9 particles with the inverse-cube repulsion 1/r³ in a periodic 2D cell

9 identical classical particles lie in a periodic cell of area 9, which is a 1 : √2 rectangle. They and their images interact by v(r) = 1/r³. Enclose e₀, the least value of the energy per particle e.

Bounds, including those on the frustration, are rounded outwards (lower ones down, upper ones up). Gaps come from the printed bounds.

The edges are 2.523, 3.568, and the wave exp(2πik·x) with indices (n₁ n₂) has k² = q/12.728, where q = 2n₁² + n₂². Take Ewald's split v = s + w with s = ∫ exp(−τr²) τ^(1/2) dτ/Γ(3/2) over τ > π, and let a hat denote the Fourier transform. Then e = b + ½ Σ s(r) + ½ Σ m ŵ(k). The first sum is over a particle's partners and images, averaged over particles, and the second over k ≠ 0, with m = |Σ exp(2πik·x)|²/81. The constant is b = [ŵ(0) − w(0)]/2 = 4.18879. Both sums are nonnegative, so e₀ ≥ 4.188.

A Bravais lattice fits if its reciprocal basis has integer indices with determinant ±9. The best found are:
basis | q | first three r (partners) | ½ Σ s | ½ Σ m ŵ | e, at most
(1 3) (2 −3) | 11, 17 | 0.93 (2), 1.156 (2), 1.189 (2) | 0.2213 | 0.1357 | 4.5458
(0 3) (3 1) | 9, 19 | 0.841 (2), 1.222 (2), 1.315 (2) | 0.3850 | 0.2133 | 4.788
(2 −1) (1 4) | 9, 18 | 0.841 (2), 1.189 (2), 1.456 (4) | 0.387 | 0.214 | 4.790
(1 2) (3 −3) | 6, 27 | 0.687 (2), 1.373 (2), 1.456 (2) | 1.233 | 0.551 | 5.98
The best of 304 numerical descents is lower by 0.0006. Its fractional coordinates are about (0 0), (0.01 0.33), (0.32 0.47), (0.33 0.12), (0.34 0.77), (0.65 0.91), (0.66 0.24), (0.68 0.54), (0.98 0.69). A particle's nearest partners average 1.56 at 0.93–0.94, 0.44 at 0.95, 0.22 at 1.08, 0.89 at 1.10, 0.44 at 1.14 and 0.89 at 1.16–1.17, and its verified energy gives e₀ ≤ 4.5452.

Following Delsarte and Yudin, move a function g(x) = Σ g_k cos(2πk·x)/9 from the first sum to the second. Both stay nonnegative if g lies below s summed over images and g_k ≥ −ŵ(k), and the bound rises by [g₀ − g(0)]/2. Linear programs find g, and Taylor bounds on boxes prove the inequality. Gaps are relative to the 0.356 between b and the upper bound. Unused waves have g_k = 0, so their ½ Σ m ŵ is dropped, which is listed for the best trial on the same scale. The relaxed (dual) optimum can give an unused wave an impossible m ≤ −0.002, and the first with k² < 5.5 is named.
q up to | waves | lower bound | gap | dropped | violated | seconds
4 | 10 | 4.269 | 78% | 38% | m(1 2) = −0.43 | 0.2
8 | 16 | 4.343 | 57% | 38% | m(0 3) = −0.14 | 0.2
12 | 30 | 4.430 | 32% | 8.7% | m(3 2) = −0.31 | 0.1
27 | 64 | 4.4807 | 18% | under 0.1% | m(2 5) = −0.25 | 0.2
41 | 92 | 4.4873 | 16% | under 0.1% | m(3 7) = −0.14 | 0.2
64 | 138 | 4.4873 | 16% | under 0.1% | m(3 7) = −0.15 | 0.09
So 4.4873 ≤ e₀ ≤ 4.5452.

Some waves of the best certificate, with m averaged over those related by symmetry (uncertified; 0 means zero within the solvers' tolerance):
indices | number | q | k | ŵ | ŵ + g_k | m, relaxed | m, trial
(0 1) | 2 | 1 | 0.280 | 4.48 | 5.14 | 0 | 2×10⁻⁵
(1 0) | 2 | 2 | 0.396 | 2.66 | 3.11 | 0 | 7×10⁻⁷
(1 1) | 4 | 3 | 0.485 | 1.71 | 1.98 | 0 | 6×10⁻⁵
(0 2) | 2 | 4 | 0.561 | 1.14 | 1.29 | 0 | 8×10⁻⁹
(1 2) | 4 | 6 | 0.687 | 0.547 | 0.522 | 0 | 0.0025
(2 0) | 2 | 8 | 0.793 | 0.277 | 0.168 | 0 | 7×10⁻⁷
(0 3) | 2 | 9 | 0.841 | 0.199 | 0.120 | 0 | 5×10⁻⁵
(2 1) | 4 | 9 | 0.841 | 0.199 | 0.0951 | 0 | 0.012
(1 3) | 4 | 11 | 0.930 | 0.106 | 0 | 0.042 | 0.45
(2 2) | 4 | 12 | 0.971 | 0.0773 | 0 | 0.51 | 0.022
(0 4) | 2 | 16 | 1.121 | 0.0231 | 0 | 0.61 | 0.055
(2 3) | 4 | 17 | 1.156 | 0.0172 | 0 | 0.15 | 0.49
(1 4) | 4 | 18 | 1.189 | 0.0129 | 0 | 0.20 | 0.0013
(3 0) | 2 | 18 | 1.189 | 0.0129 | 0 | 0.087 | 0.96
(3 1) | 4 | 19 | 1.222 | 0.00963 | 0 | 0.21 | 0.00054
(3 2) | 4 | 22 | 1.315 | 0.00408 | 0 | 0.19 | 5×10⁻⁶
(1 6) | 4 | 38 | 1.728 | 4.93×10⁻⁵ | 0.0050 | 0 | 0.41
Over all waves, and from unrounded values, the trial's ½ Σ (ŵ + g_k) m is 26% of the gap, with 7% from (1 6), and its pairs' s − g is the rest.

The infinite triangular crystal has e = 4.4464. This cell provably frustrates it, by between 0.040 and 0.099 per particle.